A lower bound worked in full for FPS, (4e, 4o)

The model geometry is Cs, with these bond lengths in Å: P–F 1.62; P–S 1.90. Angle: S–P–F 109°. H is the Coulomb Hamiltonian of 4 electrons in the 4 natural orbitals of a ¹A′ CASSCF/cc-pVDZ solution, with 18 inner orbitals (15 a′, 3 a″) kept full.

Orbitals (Cs labels; main atomic weights):
1 (a′): σ(P–F); F 2p 74%, P 3p 17%
2 (a″): π(P–S); S 3p 62%, P 3p 35%
3 (a″): π*(P–S); P 3p 58%, S 3p 37%
4 (a′): σ*(P–F); P 3p 43%, F 2p 13%, non-valence 28%

With E_pq = Σ_σ a†_pσ a_qσ, and leaving out the constant energy of the nuclei and inner orbitals, H = Σ h_pq E_pq + ½ Σ (pq|rs)(E_pq E_rs − δ_qr E_ps). The integrals below, rounded to whole millihartrees (mEh), define this finite model, whose lower bounds say nothing about the continuum. Those not related to them by permutation symmetry are zero.
h₁₁ = −2164, h₂₂ = −1306, h₃₃ = −1138, h₄₄ = −1055, h₁₄ = −172, h₂₃ = 85
(11|11) = 810, (22|22) = 381, (33|33) = 370, (44|44) = 710, (11|22) = 252, (11|33) = 284, (11|44) = 728, (22|33) = 360, (22|44) = 279, (33|44) = 314
(12|12) = 2, (13|13) = 4, (14|14) = 211, (23|23) = 103, (24|24) = 5, (34|34) = 10
(11|14) = 219, (11|23) = −65, (12|13) = −2, (12|24) = −2, (12|34) = 2, (13|24) = 2, (13|34) = −4, (14|22) = −28, (14|23) = 5, (14|33) = −28, (14|44) = 165, (22|23) = 34, (23|33) = 2, (23|44) = −72, (24|34) = −6

Enclose its lowest singlet energy E by a trial state and a certificate short enough to check.

Energy bounds are rounded outwards (lower ones down, upper ones up), and floors on eigenvalues and the certificate's constant are rounded down. Gaps come from the printed energies.

The determinant Φ with occupations |2200⟩ has E₀ = 2h₁₁ + 2h₂₂ + (11|11) + (22|22) + 4(11|22) − 2(12|12) = −4745. These orthogonal functions have its spin:
E₃₂²Φ/2, with coupling to Φ (23|23) = 103, lies −2h₂₂ + 2h₃₃ − (22|22) + (33|33) − 4(11|22) + 4(11|33) + 2(12|12) − 2(13|13) = 449 above it
E₄₁²Φ/2, with coupling to Φ (14|14) = 211, lies −2h₁₁ + 2h₄₄ − (11|11) + (44|44) − 4(11|22) + 4(22|44) + 2(12|12) − 2(24|24) = 2220 above it
E₃₁²E₄₂²Φ/4, with coupling to Φ 0
On Φ and these, H − E₀ has the lower triangle [0; 103, 449; 211, 0, 2220; 0, 211, 103, 2675]. The coefficients 1, −0.22, −0.09, 0.02 give E ≤ −4745 − 44.744/1.0569 ≤ −4787.33. Full CI, which is numerically exact, gives E ≤ −4787.421, so the correlation energy E₀ − E is 42.421 mEh.

On 4 electrons, H is a sum over pairs of K = (h + h′)/3 + v, where h and h′ act on the pair's two electrons and v is their repulsion. A singlet has on average 3 singlet and 3 triplet pairs. Each costs at least K's lowest eigenvalue for its spin (the D condition). The normalized pair 11 has 2×(−2164)/3 + 810 = −632.7, and 12 has (−2164 − 1306)/3 + 252 ± 2. Here are K's blocks, as rounded lower triangles, each with a floor on its eigenvalues that was proved by exact elimination.
Singlet 11, 14, 22, 23, 33, 44: [−632.7; 228.6, −134.0; 2.0, −2.8, −489.7; −2.8, 4.0, 88.2, −351.7; 4.0, −5.7, 103.0, 42.9, −388.7; 211.0, 152.3, 5.0, −8.5, 10.0, 6.7] ≥ −750.7
Singlet 12, 13, 24, 34: [−902.7; −38.7, −812.7; −87.3, 7.0, −503.0; 7.0, −89.3, −49.7, −407.0] ≥ −933.9
Triplet 12, 13, 24, 34: [−906.7; −34.7, −820.7; 83.3, −3.0, −513.0; −3.0, 81.3, −37.7, −427.0] ≥ −935.2
Triplet 14: −556.0
Triplet 23: at least −557.7
So E ≥ −3×933.9 − 3×935.2 = −5607.3, a gap of 1933% of the correlation energy.

Holes give the Q condition. The full shell has the Fock elements F₁₁ = −2164 + 810 + 2×252 − 2 + 2×284 − 4 + 2×728 − 211 = 957, F₂₂ = −1306 + 381 + 2×252 − 2 + 2×360 − 103 + 2×279 − 5 = 747, F₃₃ = −1138 + 370 + 2×284 − 4 + 2×360 − 103 + 2×314 − 10 = 1031, F₄₄ = −1055 + 710 + 2×728 − 211 + 2×279 − 5 + 2×314 − 10 = 2071, F₁₄ = 106 and F₂₃ = −145, and the energy tr(h + F) = −857. Its 4 holes have −F for h and the same repulsion, and form 3 singlet and 3 triplet pairs.
Singlet 11, 14, 22, 23, 33, 44: [172.0; 259.7, −70.3; 2.0, −2.8, −117.0; −2.8, 4.0, 116.4, −129.7; 4.0, −5.7, 103.0, 71.2, −317.3; 211.0, 183.4, 5.0, −8.5, 10.0, −670.7] ≥ −745.2
Singlet 12, 13, 24, 34: [−314.0; −18.7, −374.7; −65.3, 7.0, −655.3; 7.0, −67.3, −29.7, −710.0] ≥ −734.0
Triplet 12, 13, 24, 34: [−318.0; −14.7, −382.7; 61.3, −3.0, −665.3; −3.0, 59.3, −17.7, −730.0] ≥ −744.0
Triplet 14: at least −492.4
Triplet 23: at least −335.7
So E ≥ −857 − 3×745.2 − 3×744.0 = −5324.6, a gap of 1266%.

Subtracting squares first does better. Let γ_pq = ⟨E_pq⟩ and Γ_pq,rs = Σ_στ ⟨a†_pσ a†_qτ a_sτ a_rσ⟩ = Γ_qp,sr = Γ_rs,pq in a real state, so that ⟨H⟩ = Σ h_pq γ_pq + ½ Σ (pr|qs) Γ_pq,rs. ‖B‖² is ⟨B†B⟩ summed over any spin components, P†_pq = a†_p↑a†_q↓ + a†_q↑a†_p↓ (one term if p = q), and σ_pq = a†_p σ a_q with Pauli's matrices.
s₁ = ‖P†₁₁ + 0.79P†₁₄ + 0.1P†₄₄‖² = 2.2582 − 1.6241γ₁₁ − 0.6341γ₄₄ − 1.738γ₁₄ + 0.5Γ₁₁,₁₁ + 0.6241Γ₁₄,₁₄ + 0.6241Γ₁₄,₄₁ + 0.005Γ₄₄,₄₄ + 1.58Γ₁₁,₁₄ + 0.1Γ₁₁,₄₄ + 0.158Γ₁₄,₄₄
s₂ = ‖P†₂₂ + 0.32P†₂₃ + 0.22P†₃₃‖² = 1.2532 − 1.1024γ₂₂ − 0.1508γ₃₃ − 0.7808γ₂₃ + 0.5Γ₂₂,₂₂ + 0.1024Γ₂₃,₂₃ + 0.1024Γ₂₃,₃₂ + 0.0242Γ₃₃,₃₃ + 0.64Γ₂₂,₂₃ + 0.22Γ₂₂,₃₃ + 0.1408Γ₂₃,₃₃
s₃ = ‖P†₁₄ − 0.79P†₁₁ − 0.08P†₄₄‖² = 2.6305 − 1.6241γ₁₁ − 1.0064γ₄₄ + 1.74γ₁₄ + 0.31205Γ₁₁,₁₁ + Γ₁₄,₁₄ + Γ₁₄,₄₁ + 0.0032Γ₄₄,₄₄ − 1.58Γ₁₁,₁₄ + 0.0632Γ₁₁,₄₄ − 0.16Γ₁₄,₄₄
s₄ = ‖σ₁₄ − 0.1σ₄₁‖² = 0.03γ₁₁ + 3γ₄₄ − 2.02Γ₁₄,₁₄ − 1.01Γ₁₄,₄₁ + 0.6Γ₁₁,₄₄
s₅ = ‖E₁₂ + 0.53E₁₃‖² = γ₂₂ + 0.2809γ₃₃ + 1.06γ₂₃ + Γ₁₂,₂₁ + 0.2809Γ₁₃,₃₁ + 1.06Γ₁₂,₃₁
s₆ = ‖E₁₃ − 0.53E₁₂‖² = 0.2809γ₂₂ + γ₃₃ − 1.06γ₂₃ + 0.2809Γ₁₂,₂₁ + Γ₁₃,₃₁ − 1.06Γ₁₂,₃₁
s₇ = ‖P†₁₁ + 0.45P†₂₂‖² = 1.2025 − γ₁₁ − 0.2025γ₂₂ + 0.5Γ₁₁,₁₁ + 0.10125Γ₂₂,₂₂ + 0.45Γ₁₁,₂₂
s₈ = ‖E₁₄ + 0.1E₄₁ + 0.03E₂₃ + 0.02E₃₂‖² = 0.01γ₁₁ + 0.0004γ₂₂ + 0.0009γ₃₃ + γ₄₄ + 1.01Γ₁₄,₄₁ + 0.0013Γ₂₃,₃₂ + 0.2Γ₁₁,₄₄ + 0.046Γ₁₂,₄₃ + 0.064Γ₁₃,₄₂ + 0.0012Γ₂₂,₃₃

In ⟨H⟩ − 363s₁ − 274s₂ − 75s₃ − 197.5s₄ − 4.6s₅ − 7.5s₆ − 2.1s₇ − 120s₈, these coefficients change:
constant: −2.2582×363 − 1.2532×274 − 2.6305×75 − 1.2025×2.1 ≥ −1362.92
γ₁₁: −2164 + 1.6241×363 + 1.6241×75 − 0.03×197.5 + 2.1 − 0.01×120 ≈ −1457.67
γ₂₂: −1306 + 1.1024×274 − 4.6 − 0.2809×7.5 + 0.2025×2.1 − 0.0004×120 ≈ −1010.27
γ₃₃: −1138 + 0.1508×274 − 0.2809×4.6 − 7.5 − 0.0009×120 ≈ −1105.58
γ₄₄: −1055 + 0.6341×363 + 1.0064×75 − 3×197.5 − 120 ≈ −1461.84
γ₁₄: −344 + 1.738×363 − 1.74×75 ≈ 156.39
γ₂₃: 170 + 0.7808×274 − 1.06×4.6 + 1.06×7.5 ≈ 387.01
Γ₁₁,₁₁: 405 − 0.5×363 − 0.31205×75 − 0.5×2.1 ≈ 199.05
Γ₁₂,₂₁: 2 − 4.6 − 0.2809×7.5 ≈ −4.71
Γ₁₃,₃₁: 4 − 0.2809×4.6 − 7.5 ≈ −4.79
Γ₁₄,₁₄: 728 − 0.6241×363 − 75 + 2.02×197.5 ≈ 825.4
Γ₁₄,₄₁: 211 − 0.6241×363 − 75 + 1.01×197.5 − 1.01×120 ≈ −12.27
Γ₂₂,₂₂: 190.5 − 0.5×274 − 0.10125×2.1 ≈ 53.29
Γ₂₃,₂₃: 360 − 0.1024×274 ≈ 331.94
Γ₂₃,₃₂: 103 − 0.1024×274 − 0.0013×120 ≈ 74.79
Γ₃₃,₃₃: 185 − 0.0242×274 ≈ 178.37
Γ₄₄,₄₄: 355 − 0.005×363 − 0.0032×75 ≈ 352.95
Γ₁₁,₁₄: 438 − 1.58×363 + 1.58×75 = −17.04
Γ₁₁,₂₂: 2 − 0.45×2.1 ≈ 1.06
Γ₁₁,₄₄: 211 − 0.1×363 − 0.0632×75 − 0.6×197.5 − 0.2×120 = 27.46
Γ₁₂,₃₁: −4 − 1.06×4.6 + 1.06×7.5 ≈ −0.93
Γ₁₂,₄₃: 10 − 0.046×120 = 4.48
Γ₁₃,₄₂: 10 − 0.064×120 = 2.32
Γ₁₄,₄₄: 330 − 0.158×363 + 0.16×75 ≈ 284.65
Γ₂₂,₂₃: 68 − 0.64×274 = −107.36
Γ₂₂,₃₃: 103 − 0.22×274 − 0.0012×120 ≈ 42.58
Γ₂₃,₃₃: 4 − 0.1408×274 ≈ −34.58
Sharing each, unrounded, among its equal moments gives new integrals, and a new K.
Singlet 11, 14, 22, 23, 33, 44: [−573.69; 24.81, −160.04; 1.06, −2.83, −566.94; −2.83, 4.00, 15.30, −298.56; 4.00, −5.66, 42.58, 66.77, −380.32; 27.46, 238.14, 5.00, −8.49, 10.00, −268.67] ≥ −576.31
Singlet 12, 13, 24, 34: [−575.35; −0.96, −575.21; −3.93, 3.16, −540.04; 4.24, −5.93, −13.50, −531.81] ≥ −576.31
Triplet 12, 13, 24, 34: [−565.94; −0.03, −565.62; −0.07, 0.84, −550.04; −0.24, −2.07, −1.50, −551.81] ≥ −566.02
Triplet 14: at least −135.50
Triplet 23: at least −448.13
So E ≥ −1362.92 − 3×576.31 − 3×566.02 = −4789.91, a gap of 5.9%, and with the short trial state −4789.91 ≤ E ≤ −4787.33.

What each square buys, with the weights optimized afresh each time:
square | E ≥ with those up to it | E ≥ with all but it
s₁ | −5126 | −5182
s₂ | −4902.2 | −4932.4
s₃ | −4853.4 | −4857.4
s₄ | −4798.1 | −4807.5
s₅ | −4795.9 | −4797.6
s₆ | −4792.6 | −4793.3
s₇ | −4791.1 | −4791.4
s₈ | −4789.8 | −4791.1

A semidefinite program over all squares of aa, a†a† and a†a (DQG) certifies −4787.516 (a gap of 0.22%, in 0.05 s). Adding T1 and T2′, the sums of two squares of cubic operators whose three-electron terms cancel, gives −4787.423 (exact but for rounding).